Onsager's bound with moving nuclei: two of charge 2 and mass 1/2, with two of charge −1

In the 3D continuum and in atomic units, two particles of mass 1/2 and charge 2 and two of mass 1 and charge −1 interact by Coulomb forces alone. No exchange symmetry is imposed. Bound E, the bottom of the spectrum at zero total momentum.

Final and intermediate bounds are rounded outwards (lower ones down, upper ones up), with their coefficients rounded in the safe direction. Gaps come from the printed bounds.

1. Equal shares. Drop the repulsions, and let each particle split its kinetic energy equally among its attractive pairs. Each of the 4 pairs is a hydrogen atom, ak² − 2/r ≥ −4/(4a), where k is conjugate to r and a = 1/2 + 1/4 = 3/4. So E ≥ −16/(4·(3/4)) = −16/3 ≥ −5.334.

2. Tuned shares. Write the momenta as Q/2 + uᵢ for the positive particles and −Q/2 + vⱼ for the negative ones, where Σ uᵢ = Σ vⱼ = 0. Let S = Σ uᵢ² and S′ = Σ vⱼ². The commutators of rᵢⱼ with uᵢ, −vⱼ and Q are 1/2, 1/2 and 1 times the canonical one. The kinetic energy is S + S′/2 + 3Q²/4. Since (1/2)·0.682 + (1/2)·0.482 + 0.418 = 1, k = 0.682uᵢ − 0.482vⱼ + 0.418Q is conjugate to rᵢⱼ, and Σ k² ≤ 0.93025S + 0.46465S′ + 0.69890Q². With a = 1.07, aΣ k² is at most the kinetic energy, term by term, so E ≥ −16/(4·1.07) = −400/107 ≥ −3.739.

3. Onsager's argument. Split 1/r = w + s with s = δ/(e^(δr) − 1). At wavenumber cδ, w's Fourier transform is proportional to 1/c² − Σ 2n/(n² + c²)², which is positive (Mathieu). So Σ qᵢqⱼw ≥ 0 with i = j included, and w(0) = δ/2. The w terms of all pairs are at least −(2·4 + 2)δ/4. Of the s terms keep only the attractions, with the last step's a and Hulthén's ak² − 2s ≥ −(2 − aδ)²/(4a):
E ≥ −4(2 − 1.07δ)²/(4·1.07) − 5δ/2 ≥ −3.739 + 3δ/2 − 1.07δ². At δ = 0.7, E ≥ −3.214.

4. A trial state. Form two separate atoms. In a product of e^(−ζr) about a nucleus, the recoil's cross terms vanish, and the reduced mass is 1/3.
With one particle attached, the energy 3ζ²/2 − 2ζ is −2/3 at ζ = 2/3.
So E ≤ −2·(2/3) = −4/3 ≤ −1.333.

Result: −3.214 ≤ E ≤ −1.333. Relative to the trial state's total binding, 1.333, the gaps are 300% (equal shares), 180% (tuned shares) and 141% (Onsager).

Second case. Two particles of mass 1 and charge 2 and two of mass 1 and charge −1 interact by Coulomb forces alone.

1. Equal shares. Each of the 4 pairs is a hydrogen atom, ak² − 2/r ≥ −4/(4a), where k is conjugate to r and a = 1/4 + 1/4 = 1/2. So E ≥ −16/(4·(1/2)) = −8.

2. Tuned shares. The kinetic energy is S/2 + S′/2 + Q²/2. Since (1/2)·0.586 + (1/2)·0.586 + 0.414 = 1, k = 0.586uᵢ − 0.586vⱼ + 0.414Q is conjugate to rᵢⱼ, and Σ k² ≤ 0.68680S + 0.68680S′ + 0.68559Q². With a = 0.728, aΣ k² is at most the kinetic energy, term by term, so E ≥ −16/(4·0.728) = −500/91 ≥ −5.495.

3. Onsager's argument. The w terms of all pairs are at least −(2·4 + 2)δ/4. Of the s terms keep only the attractions, with the last step's a and Hulthén's ak² − 2s ≥ −(2 − aδ)²/(4a):
E ≥ −4(2 − 0.728δ)²/(4·0.728) − 5δ/2 ≥ −5.495 + 3δ/2 − 0.728δ². At δ = 1, E ≥ −4.723.

4. A trial state. Form two separate atoms. In a product of e^(−ζr) about a nucleus, the recoil's cross terms vanish, and the reduced mass is 1/2.
With one particle attached, the energy ζ² − 2ζ is −1 at ζ = 1.
So E ≤ −2.

Result: −4.723 ≤ E ≤ −2. Relative to the trial state's total binding, 2, the gaps are 300% (equal shares), 175% (tuned shares) and 136% (Onsager).

Third case. Two particles of mass 4 and charge 2 and two of mass 1 and charge −1 interact by Coulomb forces alone.

1. Equal shares. Each of the 4 pairs is a hydrogen atom, ak² − 2/r ≥ −4/(4a), where k is conjugate to r and a = 1/16 + 1/4 = 5/16. So E ≥ −16/(4·(5/16)) = −12.8.

2. Tuned shares. The kinetic energy is S/8 + S′/2 + 5Q²/16. Since (1/2)·0.382 + (1/2)·0.764 + 0.427 = 1, k = 0.382uᵢ − 0.764vⱼ + 0.427Q is conjugate to rᵢⱼ, and Σ k² ≤ 0.29185S + 1.1674S′ + 0.72932Q². With a = 0.428, aΣ k² is at most the kinetic energy, term by term, so E ≥ −16/(4·0.428) = −1000/107 ≥ −9.35.

3. Onsager's argument. The w terms of all pairs are at least −(2·4 + 2)δ/4. Of the s terms keep only the attractions, with the last step's a and Hulthén's ak² − 2s ≥ −(2 − aδ)²/(4a):
E ≥ −4(2 − 0.428δ)²/(4·0.428) − 5δ/2 ≥ −9.35 + 3δ/2 − 0.428δ². At δ = 1.8, E ≥ −8.04.

4. A trial state. Form two separate atoms. In a product of e^(−ζr) about a nucleus, the recoil's cross terms vanish, and the reduced mass is 0.8.
With one particle attached, the energy 5ζ²/8 − 2ζ is −1.6 at ζ = 1.6.
So E ≤ −2·1.6 = −3.2.

Result: −8.04 ≤ E ≤ −3.2. Relative to the trial state's total binding, 3.2, the gaps are 300% (equal shares), 192% (tuned shares) and 151% (Onsager).

Fourth case. Two particles of mass 10 and charge 2 and two of mass 1 and charge −1 interact by Coulomb forces alone.

1. Equal shares. Each of the 4 pairs is a hydrogen atom, ak² − 2/r ≥ −4/(4a), where k is conjugate to r and a = 1/40 + 1/4 = 0.275. So E ≥ −16/(4·0.275) = −160/11 ≥ −14.55.

2. Tuned shares. The kinetic energy is S/20 + S′/2 + 0.275Q². Since (1/2)·0.267 + (1/2)·0.846 + 0.4435 = 1, k = 0.267uᵢ − 0.846vⱼ + 0.4435Q is conjugate to rᵢⱼ, and Σ k² ≤ 0.14258S + 1.4315S′ + 0.78677Q². With a = 0.349, aΣ k² is at most the kinetic energy, term by term, so E ≥ −16/(4·0.349) = −4000/349 ≥ −11.47.

3. Onsager's argument. The w terms of all pairs are at least −(2·4 + 2)δ/4. Of the s terms keep only the attractions, with the last step's a and Hulthén's ak² − 2s ≥ −(2 − aδ)²/(4a):
E ≥ −4(2 − 0.349δ)²/(4·0.349) − 5δ/2 ≥ −11.47 + 3δ/2 − 0.349δ². At δ = 2.1, E ≥ −9.86.

4. A trial state. Form two separate atoms. In a product of e^(−ζr) about a nucleus, the recoil's cross terms vanish, and the reduced mass is 10/11.
With one particle attached, the energy 0.55ζ² − 2ζ is −20/11 at ζ = 20/11.
So E ≤ −2·(20/11) = −40/11 ≤ −3.63.

Result: −9.86 ≤ E ≤ −3.63. Relative to the trial state's total binding, 3.63, the gaps are 301% (equal shares), 216% (tuned shares) and 172% (Onsager).